Moment hierarchy for the spin-5/2 Heisenberg model on the star lattice with centred triangles, J = (0.8, 0.2, 1)

Spins 5/2 sit on the infinite star lattice with centred triangles. Its 2D cell has eight sites (A1 to A6, B1, B2), and A6(0,−1) is A6 shifted by (0,−1) cells. Each cell's 15 bonds form three symmetry classes:
class 1, J₁ = 0.8: A1–A2, A1–A3, A2–A3, A4–A5, A4–A6, A5–A6 (making triangles)
class 2, J₂ = 0.2: A1–A6(0,−1), A2–A4, A3–A5(−1,0) (making dimers)
class 3, J₃ = 1: A1–B1, A2–B1, A3–B1, A4–B2, A5–B2, A6–B2 (spokes, making three-arm stars)
H = Σ J Sᵢ·Sⱼ counts each bond once, with ħ = 1. Bound the ground-state energy per site, e.

Bounds and proved ranges are rounded outwards (lower ends down, upper ends up), and a tiny safety margin can shift even round values. Gaps and percentages come from the printed numbers.

Let c₁, c₂, c₃ be the means of ⟨S·S⟩ over each class. Then e = 0.6 c₁ + 0.075 c₂ + 0.75 c₃. Adding angular momenta shows c₂ + c₃ ≥ −15 on a two-arm star (A1, B1, A6(0,−1)), c₁ + 2c₃ ≥ −51/4 on a triangle (A1, A3, B1) and 3c₁ + 3c₃ ≥ −35/2 on a tetrahedron (A1, A2, A3, B1). Multiplying by 0.075, 0.075 and 0.175 and summing gives e ≥ −5.1438.

Any state bounds e from above. These repeat a unit along the given cell vectors, perhaps with commuting or disjoint gates on top, so that interval arithmetic can evaluate them on the infinite lattice.
optimized unit | repeated by | e ≤
eight unentangled spins | (1,0) (0,1) | −3.3203
eight spins with 15 commuting gates exp(−iθSᶻSᶻ), one a bond, in local axes | (1,0) (0,1) | −3.8797
two 4-site clusters | (1,0) (0,1) | −4.1121
four 4-site clusters joined by six 2-site gates | (1,0) (1,−2) | −4.1474

The matrix ⟨P†Q⟩ over any list of operators is positive semidefinite in every state. A ground state averaged over symmetries keeps its energy, so entries can be equated under translations and 12 point operations, and many vanish or coincide by spin symmetries and time reversal. Optimizing over the remaining entries, or moments, is a semidefinite program, whose dual certificate is verified in interval arithmetic. Lists are centred on A1 and B1, with 1 included, and reach is the sum of an operator's sites' distances from the centre, in bonds. For example, with A1, A2, A6(0,−1) as sites 0 to 2, the matrix's real part, summed over components, includes
P \ Q | S₀ | S₁ | S₂ | iS₀×S₁ | iS₀×S₂
S₀ | 35/4 | c₁ | c₂ | −c₁ | −c₂
S₁ | c₁ | 35/4 | ⟨S₁·S₂⟩ | c₁ | 0
S₂ | c₂ | ⟨S₁·S₂⟩ | 35/4 | 0 | c₂
iS₀×S₁ | −c₁ | c₁ | 0 | 1225/16 − c₁ − ⟨(S₀·S₁)²⟩ | (35/4)⟨S₁·S₂⟩ − Re⟨(S₀·S₁)(S₀·S₂)⟩
iS₀×S₂ | −c₂ | 0 | c₂ | (35/4)⟨S₁·S₂⟩ − Re⟨(S₀·S₁)(S₀·S₂)⟩ | 1225/16 − c₂ − ⟨(S₀·S₂)²⟩

rung | operators added (how many at each centre) | moments | e ≥ | relative gap to −4.1474 | uncertified c₁, c₂, c₃ | seconds
1 | Sᵢ to reach 1 (5+4) | 5 | −4.6485 | 12% | −2.10, −8.75, −3.65 | <0.1
2 | Sᵢ to reach 6 (62+52) | 97 | −4.6485 | 12% | −2.10, −8.75, −3.65 | <0.1
3 | Sᵢ·Sⱼ on bonds to reach 6 (29+27) | 163 | −4.6485 | 12% | −2.10, −8.75, −3.65 | <0.1
4 | Sᵢ×Sⱼ on bonds to reach 8 (45+33) | 379 | −4.3023 | 3.7% | −1.97, −5.98, −3.56 | 0.2
5 | rank-2 SᵢSⱼ on bonds to reach 6 (29+27) | 379 | −4.3023 | 3.7% | −1.97, −5.98, −3.56 | 0.2
6 | products of spins two steps apart to reach 4 (60+54) | 814 | −4.2951 | 3.6% | −1.95, −5.80, −3.59 | 0.7
7 | three-spin products to reach 3 (48+28) | 1349 | −4.2610 | 2.7% | −2.04, −5.79, −3.47 | 2
8 | Sᵢ·Sⱼ on bonds to reach 8 (45+33); Sᵢ×Sⱼ on bonds to reach 16 (182+153); rank-2 SᵢSⱼ on bonds to reach 8 (45+33); products of spins two steps apart to reach 7 (126+108); three-spin products to reach 7 (128+88) | 4473 | −4.2569 | 2.6% | −2.04, −5.75, −3.47 | 51
Rank 2 is the symmetric traceless part of the tensor product, and pairs two steps apart get all three products. Three-spin products live on connected triples, as Sᵢ(Sⱼ·Sₖ) and Sᵢ·(Sⱼ×Sₖ).

Starting from rung 7's −4.2610, each group of operators is either dropped or extended by one shell, and the extensions' gains were used to choose rung 8:
operators | e ≥ if dropped | next reach (how many) | moments | e ≥ if extended
Sᵢ | −4.2781 | 7 (82+76) | 1534 | −4.2610
Sᵢ·Sⱼ on bonds | −4.2687 | 7 (39+33) | 1422 | −4.2610
Sᵢ×Sⱼ on bonds | −4.2866 | 9 (61+51) | 1500 | −4.2600
rank-2 SᵢSⱼ on bonds | −4.2610 | 7 (39+33) | 1422 | −4.2610
products of spins two steps apart | −4.2640 | 5 (72+54) | 1443 | −4.2609
three-spin products | −4.2951 | 4 (64+52) | 1490 | −4.2609
Dropping three-spin products costs most, 0.0341 or 30% of that rung's gap. Of the extensions that were run, that of Sᵢ×Sⱼ on bonds gains most, 0.001 or 0.88% of that rung's gap.

Rung 8 raises the −5.1438 worked out above to −4.2569, with a separate certificate that isn't printed. So −4.2569 ≤ e ≤ −4.1474, which is 0.8271 to 0.9366 below the unentangled state's −3.3203. Minimizing and maximizing a mean under rung 7 and e ≤ −4.1474 bounds it too.
symmetry-averaged mean | rung 8, uncertified | best trial state | proved range
c₁ | −2.037 | −2.421 | −3.033 to −0.737 (valid, but the solve stopped short)
c₂ | −5.754 | −5.003 | −7.361 to −2.917 (valid, but the solve stopped short)
c₃ | −3.470 | −3.093 | −4.287 to −2.563
S·S on A1–B2(0,−1) (2 steps) | 1.975 | not run | −1.235 to 4.531 (valid, but the solve stopped short)
S·S on A1–A4 (2 steps) | 1.330 | not run | −1.068 to 2.905 (valid, but the solve stopped short)
S·S on A1–B2 (3 steps) | 0.645 | not run | −3.897 to 2.919
S·S on A1–A5 (3 steps) | −1.077 | not run | not run
S·S on A1–B1(0,−1) (4 steps) | −0.612 | not run | not run

At other values of the spin S, rung 7 and a state with commuting gates, its repeating unit and angles chosen afresh for each row, give these bounds, beside the rung's uncertified means, all divided by S²:
S | e/S² ≥ | e/S² ≤ | relative gap | c₁ | c₂ | c₃ | S·S on A1–B2(0,−1)
1/2 | −1.3580 | −1.3499 | 0.60% | −0.98 | −0.23 | −1.00 | 0.06
1 | −0.9241 | −0.7809 | 18% | −0.54 | −0.68 | −0.73 | 0.19
3/2 | −0.7873 | −0.6872 | 15% | −0.41 | −0.84 | −0.64 | 0.26
2 | −0.7209 | −0.6449 | 12% | −0.35 | −0.90 | −0.59 | 0.29
3 | −0.6560 | −0.6050 | 8.4% | −0.31 | −0.95 | −0.53 | 0.33